Shooting with a truncated series for an octic potential in three dimensions

A particle in three dimensions has H = −∇² + V with V = 2r⁸ (ħ²/2m = 1). E₀ is its lowest energy. Enclose E₀ with a few terms of a Taylor series.

The ground state has no node, so work among radial states. Here ∇²ψ = ψ″ + 2ψ′/r, with weight r².

Solve (H − E)Pφ = 0 by a series P = Σcₙrⁿ with c₀ = 1, and cut it off, leaving (H − E)Pφ = Rφ. If P > 0 and R ≥ 0, Barta's inequality gives E₀ ≥ E. If R ≤ 0 up to a first zero of P, then Pφ cut off there is a trial state, and E₀ ≤ E.

With E = 9/2 and φ = e^(−2r²), n(n + 1)cₙ = (8n − 17/2)cₙ₋₂ − 16cₙ₋₄ + 2cₙ₋₁₀. So c₂ = (15/2)/6 = 5/4 and c₄ = (235/8 − 16)/20 = 107/160. Stopping there,
  P = 107r⁴/160 + 5r²/4 + 1 > 0
  R = 107r¹²/80 + 5r¹⁰/2 + 2r⁸ − 107r⁶/10 + 2053r⁴/320 = r⁴(r² − 1)²(107r⁴/80 + 207r²/40 + 241/80) + 8r⁴(r² − 197/320)² + 4751r⁴/12800 ≥ 0
so E₀ ≥ 9/2 = 4.5.

With E = 6 and φ = e^(−3r²/2), n(n + 1)cₙ = (6n − 9)cₙ₋₂ − 9cₙ₋₄ + 2cₙ₋₁₀. So c₂ = 3/6 = 1/2, c₄ = (15/2 − 9)/20 = −3/40 and c₆ = (−81/40 − 9/2)/42 = −87/560. Stopping there,
  P(2) = 1 + 2 − 6/5 − 348/35 < 0
  −R = 87r¹⁴/280 + 3r¹²/20 − r¹⁰ − 1903r⁸/560 + 603r⁶/112 = r⁸(r² − 5/3)²(87r²/280 + 83/70) + (117/56)r⁶(r² − 8/5)² + r⁶(99/2800 − 31r²/5040) ≥ 0 up to r = 2
so E₀ ≤ 6.

So 4.50 ≤ E₀ ≤ 6.00, a gap of 27% of the zero-point energy. Numerically (uncertified) E₀ ≈ 5.463. On the same scale the lower bound misses it by 18%, and the upper by 9.8%.